# A lower bound from local energies: one C–C π bond and one Si–C σ bond of vinylsilane

Vinylsilane (C₂H₆Si, SMILES C=C[SiH3], with its heavy atoms numbered from the left). Bond lengths in Å: C1–C2 1.32; C2–Si 1.88. We keep 4 electrons in 4 atom-centred combinations of RHF/6-31G* orbitals, and freeze the other 28. They are 1 = sp(C2→Si), 2 = sp(Si→C2), 3 = p(C1), 4 = p(C2). Only the Coulomb integrals (pp|qq) and the larger exchange integrals (pq|pq) are kept, and the mean field of the others is included in h.

H = Σ h_pq E_pq + ½ Σ (pq|rs) (E_pq E_rs − δ_qr E_ps), where E_pq = a†_p↑ a_q↑ + a†_p↓ a_q↓. It is defined by these rounded integrals, in units of 10 millihartree, with h_pq = h_qp and (pq|rs) = (qp|rs) = (rs|pq). Any others are zero.
h11 = −187, h22 = −114, h33 = −122, h44 = −163, h12 = −29, h34 = −16
(11|11) = 76, (11|22) = 39, (11|33) = 30, (11|44) = 58, (22|22) = 45, (22|33) = 20, (22|44) = 31, (33|33) = 60, (33|44) = 33, (44|44) = 61
(14|14) = 6

Proved bounds are rounded outwards, and the gaps between them come from the printed numbers. Means, estimates and other approximate numbers below are rounded one at a time, so a list of them can miss its exact total in the last digit, and one that shows as zero may just be small. The bounds and gains that are used to compare choices come from unrounded coefficients, so a proof with rounded ones can differ from them. Choices that are combined are tuned again together, so their gains do not simply add.

The aim is to bound the lowest energy E with two up and two down electrons from below, using only a guess at the sizes of the ground state's amplitudes.

## A trial state

For an upper bound use a Gutzwiller state ψ. Start from the determinant with these molecular orbitals, given as unnormalized combinations of orbitals 1 to 4:
two electrons in each of (10, 7, 0, 0) and (0, 0, 1, 1)
Expand it in occupations of the original orbitals, and multiply each term by g_p for every doubly occupied p, with g = (0.85, 0.85, 0.65, 0.65).
Let z1 be the number of electrons in orbital 1 minus one, m1 its up electrons minus its down electrons, and so on. Summing exactly over the determinants of ψ gives, after rounding,
⟨z⟩ ≈ (0.29, −0.29, 0.00, 0.00)
⟨z²⟩ ≈ (0.48, 0.48, 0.30, 0.30)
The off-diagonal elements of h contribute −84.06 to its energy and the rest of H −366.44, both rounded up, so E ≤ −450.50.

## One square for each pair of determinants

Choose any positive number u_I for each determinant I. If H connects I and J by the element t, take the vector v = u_J |I⟩ ± u_I |J⟩, with the sign of t. The nonnegative operator |t| v v†/(u_I u_J) has that same element, and has |t| u_J/u_I and |t| u_I/u_J on its diagonal. Subtracting one of these for every such pair leaves a diagonal operator, with the values
e_I = H_II − Σ_J |H_IJ| u_J/u_I, summed over J ≠ I.
So E is at least the lowest of these local energies, which is Barta's inequality. The off-diagonal elements of H are the h_pq, for an electron that moves between p and q, and the exchange integrals (pq|pq), for two opposite spins that change places or a pair that moves. Measure the local energies from −381, the lowest H_II, and write a determinant by what each orbital holds.

Taking every u = 1 gives Gershgorin's bound.

The lowest local energies are those of these determinants, and of any with the same sum:
|↑↓↓↑⟩: 0 − 2·29 − 2·16 = −90
|20↑↓⟩: 1 − 2·29 − 2·16 = −89
|↑↓↑↓⟩: 6 − 2·29 − 2·16 − 6 = −90
So E ≥ −381 − 90 = −471. The mean local energy, weighted by u², is about −33.33.
That mean is the energy of u itself when the signs are ignored, so no choice of u can give a bound above it.

## Improving the guess

Raising u for a determinant raises its own local energy and lowers its neighbours'. So u should grow where the local energy is lowest. Take u to be a product of factors g^f, like a Jastrow factor, where each f is a simple function of the occupations. These are the families to try:
- each orbital's charge: z1, z2, z3, z4
- Gutzwiller factors: z1², z2², z3², z4²
- spins across the strong hops: m1 m2, m3 m4
- charges across the strong hops: z1 z2, z3 z4
- both ends of a strong hop charged: z1² z2², z3² z4²
- other pairs of charges: z1 z3, z1 z4, z2 z3, z2 z4
- other coupled spins: m1 m4
A family is promising if it accounts for much of the variation in the local energy. So each round shows the share of its variance, weighted by u², that a least-squares fit gains from the family. But the bound depends only on the lowest local energies, so a family helps only if it tells those determinants from their neighbours. The last column is the lowest local energy with that family added, when all the g are tuned to make it highest (computed, not proved). We take the best by that column, for up to four rounds. After each choice we tune the g with a preference for values near 1, round them, and then adjust them in steps of 0.01 to raise the bound. That preference, as well as the rounding, can leave the bound below the value in the table.

## Round 1

| family | share of the variance | lowest local energy |
| --- | --- | --- |
| each orbital's charge | 14% | −90.0 |
| Gutzwiller factors | 18% | −84.1 |
| spins across the strong hops | 47% | −84.1 |
| charges across the strong hops | 29% | −85.0 |
| both ends of a strong hop charged | 0% | −84.1 |
| other pairs of charges | 61% | −90.0 |
| other coupled spins | 5% | −90.0 |

Take Gutzwiller factors. Tuning, rounding and adjusting the g gives
u = 0.9^(z3²) · 0.91^(z4²)

The lowest local energies are those of these determinants, and of any with the same sum, where the ratios are shown rounded:
|↑↓↓↑⟩: 0 − 58·1.000 − 32·0.819 ≈ −84.21
|↑↓↑↓⟩: 6 − 64·1.000 − 32·0.819 ≈ −84.21
|2020⟩: 19 − 64·1.000 − 32·1.221 ≈ −84.07
So E ≥ −381 − 84.21 = −465.21. The mean local energy, weighted by u², is about −35.05.

## Round 2

| family | share of the variance | lowest local energy |
| --- | --- | --- |
| each orbital's charge | 14% | −77.0 |
| spins across the strong hops | 40% | −84.1 |
| charges across the strong hops | 42% | −81.8 |
| both ends of a strong hop charged | 15% | −84.1 |
| other pairs of charges | 45% | −79.1 |
| other coupled spins | 8% | −84.1 |

Take each orbital's charge. Tuning, rounding and adjusting the g gives
u = 0.95^(z1²) · 0.94^(z2²) · 0.87^(z3²) · 0.87^(z4²) · 1.08^(z1) · 0.89^(z2) · 1.08^(z3) · 0.96^(z4)

The lowest local energies are those of these determinants, and of any with the same sum, where the ratios are shown rounded:
|↑↓↓↑⟩: 0 − 29·1.08364 − 29·0.73590 − 16·0.85151 − 16·0.67280 ≈ −77.16
|↑↓↑↓⟩: 6 − 29·1.08364 − 29·0.73590 − 16·0.85151 − 16·0.67280 − 6·1.00000 ≈ −77.16
|0202⟩: 57 − 58·1.359 − 32·1.486 − 6·1.266 ≈ −76.97
So E ≥ −381 − 77.16 = −458.16. The mean local energy, weighted by u², is about −38.05.

## Round 3

| family | share of the variance | lowest local energy |
| --- | --- | --- |
| spins across the strong hops | 44% | −77.0 |
| charges across the strong hops | 49% | −75.0 |
| both ends of a strong hop charged | 18% | −77.0 |
| other pairs of charges | 51% | −71.4 |
| other coupled spins | 9% | −77.0 |

Take other pairs of charges. Tuning, rounding and adjusting the g gives
u = 0.91^(z1²) · 0.91^(z2²) · 0.81^(z3²) · 0.82^(z4²) · 1.18^(z1) · 0.86^(z2) · 0.97^(z3) · 1.01^(z4) · 1.56^(z1 z3) · 1.47^(z1 z4) · 1.47^(z2 z3) · 1.56^(z2 z4)

The lowest local energies are those of these determinants, and of any with the same sum, where the ratios are shown rounded:
|↑↓↓↑⟩: 0 − 29·1.1362 − 29·0.6035 − 16·0.6916 − 16·0.6379 ≈ −71.72
|↑↓↑↓⟩: 6 − 29·1.1362 − 29·0.6035 − 16·0.6916 − 16·0.6379 − 6·1.0000 ≈ −71.72
|2020⟩: 19 − 58·0.7815 − 32·1.3920 − 6·0.1237 ≈ −71.61
So E ≥ −381 − 71.73 = −452.73. The mean local energy, weighted by u², is about −49.98.

## Round 4

| family | share of the variance | lowest local energy |
| --- | --- | --- |
| spins across the strong hops | 52% | −71.4 |
| charges across the strong hops | 0% | −71.4 |
| both ends of a strong hop charged | 1% | −71.4 |
| other coupled spins | 12% | −71.4 |

None of these beats the previous table's best by more than 2 millihartree, so stop.

## Where the slack is

The bound is about 2.23 below the upper bound. In ψ the squares account for 1.45 of that, and local energies above the lowest for 0.78. A perfect u would give about −450.88 (computed, not proved), which is the lowest energy if every off-diagonal element of H is made negative. That is E itself, to these digits, so the fermions' signs cost nothing here.

## Result

So −452.73 ≤ E ≤ −450.50 is proved for this Hamiltonian. The window is 2.23 wide (about 22 millihartree). Diagonalizing in floating point gives E ≈ −450.88, which isn't part of the proof.

# The same method for one C–C π bond and one Si–C σ bond of vinylsilane with its C2–Si bond stretched to 2.20 Å

Vinylsilane (C₂H₆Si, SMILES C=C[SiH3], with its heavy atoms numbered from the left), with its C2–Si bond stretched from 1.88 to 2.20 Å. Bond lengths in Å: C1–C2 1.32. We keep 4 electrons in 4 atom-centred combinations of RHF/6-31G* orbitals, and freeze the other 28. They are 1 = sp(C2→Si), 2 = sp(Si→C2), 3 = p(C1), 4 = p(C2). Only the Coulomb integrals (pp|qq) and the larger exchange integrals (pq|pq) are kept, and the mean field of the others is included in h.

H = Σ h_pq E_pq + ½ Σ (pq|rs) (E_pq E_rs − δ_qr E_ps), where E_pq = a†_p↑ a_q↑ + a†_p↓ a_q↓. It is defined by these rounded integrals, in units of 10 millihartree, with h_pq = h_qp and (pq|rs) = (qp|rs) = (rs|pq). Any others are zero.
h11 = −175, h22 = −111, h33 = −120, h44 = −156, h12 = −21, h34 = −15
(11|11) = 72, (11|22) = 35, (11|33) = 30, (11|44) = 56, (22|22) = 44, (22|33) = 19, (22|44) = 28, (33|33) = 60, (33|44) = 34, (44|44) = 61
(14|14) = 6

The aim is to bound the lowest energy E with two up and two down electrons from below, using only a guess at the sizes of the ground state's amplitudes.

## A trial state

For an upper bound use a Gutzwiller state ψ. Start from the determinant with these molecular orbitals, given as unnormalized combinations of orbitals 1 to 4:
two electrons in each of (5, 4, 0, 0) and (0, 0, 1, 1)
Expand it in occupations of the original orbitals, and multiply each term by g_p for every doubly occupied p, with g = (0.8, 0.8, 0.6, 0.7).
Summing exactly over the determinants of ψ gives, after rounding,
⟨z⟩ ≈ (0.17, −0.17, −0.05, 0.05)
⟨z²⟩ ≈ (0.41, 0.41, 0.30, 0.30)
The off-diagonal elements of h contribute −67.77 to its energy and the rest of H −348.06, both rounded up, so E ≤ −415.83.

## One square for each pair of determinants

The off-diagonal elements of H are the h_pq, for an electron that moves between p and q, and the exchange integrals (pq|pq), for two opposite spins that change places or a pair that moves. Measure the local energies from −366, the lowest H_II, and write a determinant by what each orbital holds.

Taking every u = 1 gives Gershgorin's bound.

The lowest local energies are those of these determinants, and of any with the same sum:
|↑↓↓↑⟩: 0 − 2·21 − 2·15 = −72
|↑↓↑↓⟩: 6 − 2·21 − 2·15 − 6 = −72
|20↑↓⟩: 12 − 2·21 − 2·15 = −60
So E ≥ −366 − 72 = −438. The mean local energy, weighted by u², is about −21.08.

## Improving the guess

Take u to be a product of factors g^f, like a Jastrow factor, where each f is a simple function of the occupations. These are the families to try:
- each orbital's charge: z1, z2, z3, z4
- Gutzwiller factors: z1², z2², z3², z4²
- spins across the strong hops: m1 m2, m3 m4
- charges across the strong hops: z1 z2, z3 z4
- both ends of a strong hop charged: z1² z2², z3² z4²
- other pairs of charges: z1 z3, z1 z4, z2 z3, z2 z4
- other coupled spins: m1 m4
The last column is the lowest local energy with that family added, when all the g are tuned to make it highest (computed, not proved).

## Round 1

| family | share of the variance | lowest local energy |
| --- | --- | --- |
| each orbital's charge | 9% | −72.0 |
| Gutzwiller factors | 26% | −61.8 |
| spins across the strong hops | 46% | −61.8 |
| charges across the strong hops | 25% | −63.5 |
| both ends of a strong hop charged | 2% | −61.8 |
| other pairs of charges | 65% | −72.0 |
| other coupled spins | 4% | −72.0 |

Take spins across the strong hops. Tuning, rounding and adjusting the g gives
u = 0.87^(m1 m2) · 0.84^(m3 m4)

The lowest local energies are those of these determinants, and of any with the same sum, where the ratios are shown rounded:
|↑↓↓↑⟩: 0 − 42·0.87 − 30·0.84 ≈ −61.74
|20↑↓⟩: 12 − 42·1.14943 − 30·0.84000 ≈ −61.48
|2020⟩: 28 − 42·1.14943 − 30·1.19048 − 6·1.00000 ≈ −61.99
So E ≥ −366 − 62 = −428. The mean local energy, weighted by u², is about −26.92.

## Round 2

| family | share of the variance | lowest local energy |
| --- | --- | --- |
| each orbital's charge | 9% | −58.0 |
| Gutzwiller factors | 5% | −61.8 |
| charges across the strong hops | 25% | −59.9 |
| both ends of a strong hop charged | 0% | −61.8 |
| other pairs of charges | 44% | −56.2 |
| other coupled spins | 0% | −61.1 |

Take other pairs of charges. Tuning, rounding and adjusting the g gives
u = 0.87^(m1 m2) · 0.66^(m3 m4) · 1.57^(z1 z3) · 1.48^(z1 z4) · 1.48^(z2 z3) · 1.57^(z2 z4)

The lowest local energies are those of these determinants, and of any with the same sum, where the ratios are shown rounded:
|↑↓↓↑⟩: 0 − 42·0.87 − 30·0.66 ≈ −56.34
|2020⟩: 28 − 42·1.0214 − 30·1.3464 − 6·0.1646 ≈ −56.28
|2002⟩: 49 − 42·1.29 − 30·1.71 ≈ −56.48
So E ≥ −366 − 56.48 = −422.48. The mean local energy, weighted by u², is about −40.95.

## Round 3

| family | share of the variance | lowest local energy |
| --- | --- | --- |
| each orbital's charge | 21% | −52.1 |
| Gutzwiller factors | 1% | −56.2 |
| charges across the strong hops | 1% | −56.2 |
| both ends of a strong hop charged | 2% | −56.2 |
| other coupled spins | 0% | −55.7 |

Take each orbital's charge. Tuning, rounding and adjusting the g gives
u = 0.75^(m1 m2) · 0.66^(m3 m4) · 1.56^(z1 z3) · 1.46^(z1 z4) · 1.46^(z2 z3) · 1.57^(z2 z4) · 1.13^(z1) · 0.89^(z2) · 0.97^(z3) · 1.01^(z4)

The lowest local energies are those of these determinants, and of any with the same sum, where the ratios are shown rounded:
|↑↓↓↑⟩: 0 − 21·0.952 − 21·0.591 − 15·0.687 − 15·0.634 ≈ −52.22
|2020⟩: 28 − 30·1.373 − 42·0.914 − 6·0.133 ≈ −52.38
|0202⟩: 49 − 42·1.4734 − 30·1.2664 − 6·0.2087 ≈ −52.13
So E ≥ −366 − 52.38 = −418.38. The mean local energy, weighted by u², is about −43.67.

## Round 4

| family | share of the variance | lowest local energy |
| --- | --- | --- |
| Gutzwiller factors | 5% | −52.1 |
| charges across the strong hops | 5% | −52.1 |
| both ends of a strong hop charged | 6% | −52.1 |
| other coupled spins | 1% | −50.7 |

Take other coupled spins. Tuning, rounding and adjusting the g gives
u = 0.77^(m1 m2) · 0.66^(m3 m4) · 1.58^(z1 z3) · 1.47^(z1 z4) · 1.47^(z2 z3) · 1.58^(z2 z4) · 1.14^(z1) · 0.89^(z2) · 0.98^(z3) · 1.01^(z4) · 1.04^(m1 m4)

The lowest local energies are those of these determinants, and of any with the same sum, where the ratios are shown rounded:
|↑↓↓↑⟩: 0 − 21·0.948 − 21·0.578 − 15·0.654 − 15·0.616 ≈ −51.10
|2002⟩: 49 − 30·1.6984 − 42·1.1713 ≈ −51.15
|0202⟩: 49 − 42·1.4399 − 30·1.2726 − 6·0.2044 ≈ −50.88
So E ≥ −366 − 51.15 = −417.15. The mean local energy, weighted by u², is about −43.79.

## Where the slack is

The bound is about 1.32 below the upper bound. In ψ the squares account for 0.74 of that, and local energies above the lowest for 0.57. Rounding accounts for the remaining 0.01. A perfect u would give about −416.34 (computed, not proved), which is the lowest energy if every off-diagonal element of H is made negative. That is E itself, to these digits, so the fermions' signs cost nothing here.

## Result

So −417.15 ≤ E ≤ −415.83 is proved for this Hamiltonian. The window is 1.32 wide (about 13 millihartree). Diagonalizing in floating point gives E ≈ −416.34, which isn't part of the proof.

# The same method for one C–C π bond and one Si–C σ bond of vinylsilane with its C2–Si bond stretched to 3.25 Å

Vinylsilane (C₂H₆Si, SMILES C=C[SiH3], with its heavy atoms numbered from the left), with its C2–Si bond stretched from 1.88 to 3.25 Å. Bond lengths in Å: C1–C2 1.32. We keep 4 electrons in 4 atom-centred combinations of RHF/6-31G* orbitals, and freeze the other 28. They are 1 = sp(C2→Si), 2 = sp(Si→C2), 3 = p(C1), 4 = p(C2). Only the Coulomb integrals (pp|qq) and the larger exchange integrals (pq|pq) are kept, and the mean field of the others is included in h.

H = Σ h_pq E_pq + ½ Σ (pq|rs) (E_pq E_rs − δ_qr E_ps), where E_pq = a†_p↑ a_q↑ + a†_p↓ a_q↓. It is defined by these rounded integrals, in units of 10 millihartree, with h_pq = h_qp and (pq|rs) = (qp|rs) = (rs|pq). Any others are zero.
h11 = −153, h22 = −90, h33 = −117, h44 = −143, h12 = −8, h34 = −15
(11|11) = 62, (11|22) = 24, (11|33) = 30, (11|44) = 53, (22|22) = 39, (22|33) = 15, (22|44) = 20, (33|33) = 61, (33|44) = 34, (44|44) = 61
(14|14) = 5

The aim is to bound the lowest energy E with two up and two down electrons from below, using only a guess at the sizes of the ground state's amplitudes.

## A trial state

For an upper bound use a Gutzwiller state ψ. Start from the determinant with these molecular orbitals, given as unnormalized combinations of orbitals 1 to 4:
two electrons in each of (20, 17, 0, 0) and (0, 0, 1, 1)
Expand it in occupations of the original orbitals, and multiply each term by g_p for every doubly occupied p, with g = (0.5, 0.45, 0.65, 0.65).
Summing exactly over the determinants of ψ gives, after rounding,
⟨z⟩ ≈ (0.08, −0.08, 0.00, 0.00)
⟨z²⟩ ≈ (0.20, 0.20, 0.30, 0.30)
The off-diagonal elements of h contribute −39.88 to its energy and the rest of H −316.72, both rounded up, so E ≤ −356.60.

## One square for each pair of determinants

The off-diagonal elements of H are the h_pq, for an electron that moves between p and q, and the exchange integrals (pq|pq), for two opposite spins that change places or a pair that moves. Measure the local energies from −332, the lowest H_II, and write a determinant by what each orbital holds.

Taking every u = 1 gives Gershgorin's bound.

The lowest local energies are those of these determinants, and of any with the same sum:
|↑↓↓↑⟩: 0 − 2·15 − 2·8 = −46
|2↑↓0⟩: 4 − 15 − 8 − 5 = −24
|↑↓↑↓⟩: 5 − 2·15 − 2·8 − 5 = −46
So E ≥ −332 − 46 = −378. The mean local energy, weighted by u², is about −3.14.

## Improving the guess

Take u to be a product of factors g^f, like a Jastrow factor, where each f is a simple function of the occupations. These are the families to try:
- each orbital's charge: z1, z2, z3, z4
- Gutzwiller factors: z1², z2², z3², z4²
- spins across the strong hops: m1 m2, m3 m4
- charges across the strong hops: z1 z2, z3 z4
- both ends of a strong hop charged: z1² z2², z3² z4²
- other pairs of charges: z1 z3, z1 z4, z2 z3, z2 z4
- other coupled spins: m1 m4
The last column is the lowest local energy with that family added, when all the g are tuned to make it highest (computed, not proved).

## Round 1

| family | share of the variance | lowest local energy |
| --- | --- | --- |
| each orbital's charge | 7% | −46.0 |
| Gutzwiller factors | 47% | −33.4 |
| spins across the strong hops | 37% | −33.4 |
| charges across the strong hops | 10% | −36.1 |
| both ends of a strong hop charged | 9% | −33.4 |
| other pairs of charges | 62% | −46.0 |
| other coupled spins | 2% | −46.0 |

Take Gutzwiller factors. Tuning, rounding and adjusting the g gives
u = 0.86^(z1²) · 0.85^(z2²) · 0.85^(z3²) · 0.85^(z4²)

The lowest local energies are those of these determinants, and of any with the same sum, where the ratios are shown rounded:
|↑↓↓↑⟩: 0 − 30·0.7225 − 16·0.7310 ≈ −33.37
|↑↓↑↓⟩: 5 − 30·0.7225 − 16·0.7310 − 5·1.0000 ≈ −33.37
|2020⟩: 35 − 30·1.3841 − 16·1.3680 − 5·1.0000 ≈ −33.41
So E ≥ −332 − 33.42 = −365.42. The mean local energy, weighted by u², is about −7.82.

## Round 2

| family | share of the variance | lowest local energy |
| --- | --- | --- |
| each orbital's charge | 8% | −31.7 |
| spins across the strong hops | 29% | −33.4 |
| charges across the strong hops | 33% | −31.8 |
| both ends of a strong hop charged | 14% | −33.4 |
| other pairs of charges | 40% | −27.9 |
| other coupled spins | 5% | −33.4 |

Take other pairs of charges. Tuning, rounding and adjusting the g gives
u = 0.75^(z1²) · 0.75^(z2²) · 0.79^(z3²) · 0.8^(z4²) · 1.51^(z1 z3) · 1.36^(z1 z4) · 1.36^(z2 z3) · 1.5^(z2 z4)

The lowest local energies are those of these determinants, and of any with the same sum, where the ratios are shown rounded:
|↑↓↑↓⟩: 5 − 30·0.6320 − 16·0.5625 − 5·1.0000 ≈ −27.96
|2020⟩: 35 − 30·1.292 − 16·1.452 − 5·0.195 ≈ −27.97
|2002⟩: 65 − 30·1.9376 − 16·2.1770 ≈ −27.96
So E ≥ −332 − 27.97 = −359.97. The mean local energy, weighted by u², is about −14.71.

## Round 3

| family | share of the variance | lowest local energy |
| --- | --- | --- |
| each orbital's charge | 7% | −26.8 |
| spins across the strong hops | 36% | −27.9 |
| charges across the strong hops | 0% | −27.9 |
| both ends of a strong hop charged | 1% | −27.9 |
| other coupled spins | 8% | −27.9 |

Take each orbital's charge. Tuning, rounding and adjusting the g gives
u = 0.7^(z1²) · 0.7^(z2²) · 0.79^(z3²) · 0.81^(z4²) · 1.41^(z1 z3) · 1.28^(z1 z4) · 1.28^(z2 z3) · 1.41^(z2 z4) · 1.2^(z1) · 1.01^(z2) · 0.91^(z3) · 0.91^(z4)

The lowest local energies are those of these determinants, and of any with the same sum, where the ratios are shown rounded:
|↑↓↓↑⟩: 0 − 30·0.640 − 8·0.582 − 8·0.412 ≈ −27.15
|↑↓↑↓⟩: 5 − 30·0.640 − 5·1.000 − 8·0.582 − 8·0.412 ≈ −27.15
|2020⟩: 35 − 30·1.2879 − 16·1.4156 − 5·0.1455 ≈ −27.01
So E ≥ −332 − 27.16 = −359.16. The mean local energy, weighted by u², is about −15.06.

## Round 4

| family | share of the variance | lowest local energy |
| --- | --- | --- |
| spins across the strong hops | 38% | −26.8 |
| charges across the strong hops | 0% | −26.8 |
| both ends of a strong hop charged | 1% | −26.8 |
| other coupled spins | 9% | −26.8 |

None of these beats the previous table's best by more than 2 millihartree, so stop.

## Where the slack is

The bound is about 2.56 below the upper bound. In ψ the squares account for 1.63 of that, and local energies above the lowest for 0.92. Rounding accounts for the remaining 0.01. A perfect u would give about −357.13 (computed, not proved), which is the lowest energy if every off-diagonal element of H is made negative. That is E itself, to these digits, so the fermions' signs cost nothing here.

## Result

So −359.16 ≤ E ≤ −356.60 is proved for this Hamiltonian. The window is 2.56 wide (about 26 millihartree). Diagonalizing in floating point gives E ≈ −357.13, which isn't part of the proof.